The dipole moment μ_y of N-methylacetamide from energy bounds alone

N-Methylacetamide, C₃H₇NO, has the SMILES CNC(C)=O, whose order numbers its heavy atoms. The conformer taken has these (x, y, z) in Å: C1 (0.01, 0.37, 1.87), N2 (0.05, −0.31, 0.58), C3 (0.02, 0.40, −0.59), C4 (−0.01, −0.45, −1.86), O5 (−0.01, 1.62, −0.61), H on C1 (0.83, 1.09, 1.95), H on C1 (−0.93, 0.91, 2.00), H on C1 (0.10, −0.38, 2.66), H on N2 (0.03, −1.32, 0.56), H on C4 (−1.05, −0.64, −2.15), H on C4 (0.47, 0.12, −2.66), H on C4 (0.50, −1.41, −1.74). Ĥ is the Coulomb Hamiltonian of 30 electrons (10 more are frozen) in 16 orbitals: 6a² 7a² 8a² 9a² 10a² 11a² 12a² 13a² 14a² 15a² 16a² 17a² 18a² 19a² 20a² of Hartree–Fock (RHF) in cc-pVDZ, and the lowest of the 12 virtual combinations closest to the STO-3G space. Its rounded integrals define a finite-basis problem, not the continuum one. Energies are in mEh, with totals counted from E(RHF) = −247.026 Eh. The Fock levels are 6a −1371 (57% on O5), 7a −1219 (48% on N2), 8a −1010 (36% on C4), 9a −926 (36% on H), 10a −781 (40% on N2), 11a −682, 12a −642 (32% on O5), 13a −626 (23% on H), 14a −579 (42% on H), 15a −575 (34% on O5), 16a −551 (36% on H), 17a −541 (40% on H), 18a −496 (35% on O5), 19a −412 (73% on O5), 20a −384 (58% on N2) and 21a 285 (59% on C3). Percentages are uncertified weights of orbitals on atoms (all H together) and, below, of vectors in excitations i → a of the RHF determinant (only the largest are listed).

ψ is the lowest of 136 ¹A states (in C₁), and A is the dipole moment μ_y, Σqy over all charges q, about the centre of nuclear charge (in D). Operators are projected on these states. Enclose ⟨A⟩ in ψ from the concavity of the lowest energy of Ĥ + λA, using a sharp floor under the second level and these trial states, found anew at each λ in fixed orbitals: Ritz vectors in the Hartree–Fock determinant's Krylov spaces. Bounds are rounded outwards. Widths are taken from the printed bounds; other table entries, intermediate steps and diagnostics use unrounded values.

As exceptions, the worked example's bounds on ⟨A⟩, its δ, each λ* and ratios quoted in the text come from the printed numbers. The Ritz bound U is rounded up, and Temple's L down.

Shell by shell, RHF gives −2.352 (frozen electrons) − 2×3.921 (6a) + 2×1.401 (7a) + 2×2.191 (8a) + 2×0.945 (9a) + 2×1.817 (10a) + 2×1.069 (11a) − 2×1.534 (12a) + 2×0.285 (13a) + 2×1.419 (14a) − 2×0.676 (15a) + 2×0.662 (16a) + 2×1.591 (17a) − 2×1.740 (18a) − 2×3.767 (19a) − 2×0.535 (20a) ≈ −3.94. A's spectrum lies between A₋ = −20.2 and A₊ = 9.2. With ψ as a trial state, the lowest ¹A level of Ĥ + λ(A + 3.9) obeys E₀(λ) ≤ E₀(0) + λ(⟨A⟩ + 3.9). So ⟨A⟩ is enclosed by a Ritz bound U ≥ E₀(0) and Temple's L = E − σ²/(β − E) ≤ E₀(±λ), where E and σ are a trial state's mean energy and spread. β is the second level (at λ = 0, 91% 19a → 21a) rounded down, and is proved by an untimed Cholesky factorization after lifting the lowest state. λ is in mEh per D.

Krylov 4 (4 functions) has U = −20.196. At λ = 5, L = −19.4845 − 9.4075²/(268 + 19.4845) ≈ −19.793, so ⟨A⟩ ≥ −3.9 + (−19.793 + 20.196)/5 ≈ −3.82. At λ = −5, L = −22.3745 − 18.455²/(240 + 22.3745) ≈ −23.673, so ⟨A⟩ ≤ −3.9 + (−20.196 + 23.673)/5 ≈ −3.20.
λ | E | σ | β | L | ⟨A⟩
−20 | −37.720 | 29.9 | 191 | −41.624 | ≤ −2.82
−10 | −26.035 | 22.9 | 224 | −28.134 | ≤ −3.10
−5 | −22.374 | 18.5 | 240 | −23.673 | ≤ −3.20
−2 | −20.890 | 15.5 | 249 | −21.782 | ≤ −3.10
−1 | −20.514 | 14.5 | 252 | −21.286 | ≤ −2.81
0 | −20.197 | 13.5 | 255 | −20.860 | –
1 | −19.939 | 12.5 | 257 | −20.506 | ≥ −4.21
2 | −19.739 | 11.6 | 260 | −20.220 | ≥ −3.92
5 | −19.485 | 9.41 | 268 | −19.793 | ≥ −3.82
10 | −20.177 | 10.2 | 280 | −20.527 | ≥ −3.94
20 | −25.938 | 19.7 | 296 | −27.140 | ≥ −4.25

Summed over excited states, the uncertified curvature −E₀″(0) is χ = 2×2.85²/405 (91% 20a → 21a) + 2×1.34²/514 (43% 18a → 21a) + 2×1.67²/519 (41% 18a → 21a) + 2×0.657²/680 (65% 13a → 21a) + … ≈ 0.0604. If the uncertainty δ = U − L(0) = 0.664 and χ stayed constant, ±λ would give a width of 2δ/λ + χλ, which is least, 0.57, at λ* = √(1.328/0.0604) ≈ 4.7. Of the actual 0.62, rounding aside, about 49% comes from curvature, 40% from the errors of L and the rest from the error of U. Upper bounds E cannot replace L: doing so at λ = ±0.5 would claim [−3.6272, −3.5978], and miss the true −3.5895.

For each trial space, trying round λ in a range set by λ*, the excitation gap and A's spread, and with the width in units of 0.347, the distance from RHF's −3.937 to the uncertified true −3.590:
trial | dimension | ms each | δ | λ* | best λ tried | lower | upper | width
RHF | 1 | <0.1 | 93 | 55 | ±20 | −9 | 4 | 37
Krylov 2 | 2 | 0.2 | 15 | 22 | 20, −10 | −4.9 | −0.9 | 12
Krylov 4 | 4 | 0.3 | 0.66 | 4.7 | ±5 | −3.82 | −3.20 | 1.8
Krylov 6 | 6 | 0.4 | 0.018 | 0.77 | ±1 | −3.637 | −3.538 | 0.29
Krylov 8 | 8 | 0.5 | 0.0013 | 0.21 | ±0.2 | −3.602 | −3.576 | 0.075

From Krylov 4 to Krylov 8, δ shrinks 510-fold and the width 24-fold. The RHF value, −3.9371, is first excluded by Krylov 4, and Krylov 8 proves that correlation in this space raises ⟨A⟩ by 0.335 to 0.362 D. ⟨A⟩ is negative, as Krylov 2 is the first to prove. Of the uncertified shift, 0.347, changes of occupation (chiefly 13a −0.005, 18a −0.017, 20a −0.013 and 21a +0.039) supply −0.019. The other 0.366 is off-diagonal, A_pq times the density matrix, with its largest terms from 18a–21a (2×1.81×0.0389 ≈ 0.14), 20a–21a (2×2.03×0.0242 ≈ 0.098) and 18a–20a (2×2.34×0.0125 ≈ 0.058).

Varying C1–N2 (moving its two sides rigidly), with new orbitals but λ kept near its best value above, Krylov 8 gives:
C1–N2 | RHF value | β − U | δ | λ | lower | upper
1.30 Å | −4.16 | 273 | 0.0015 | ±0.2 | −3.820 | −3.792
1.46 Å | −3.94 | 275 | 0.0013 | ±0.2 | −3.602 | −3.576
1.70 Å | −3.62 | 278 | 0.0011 | ±0.2 | −3.290 | −3.265
2.00 Å | −3.19 | 215 | 0.0023 | ±0.5 | −3.461 | −3.440
2.30 Å | −2.72 | 126 | 0.016 | ±1 | −3.352 | −3.288

So ⟨A⟩ rises at each step up to 1.70 Å.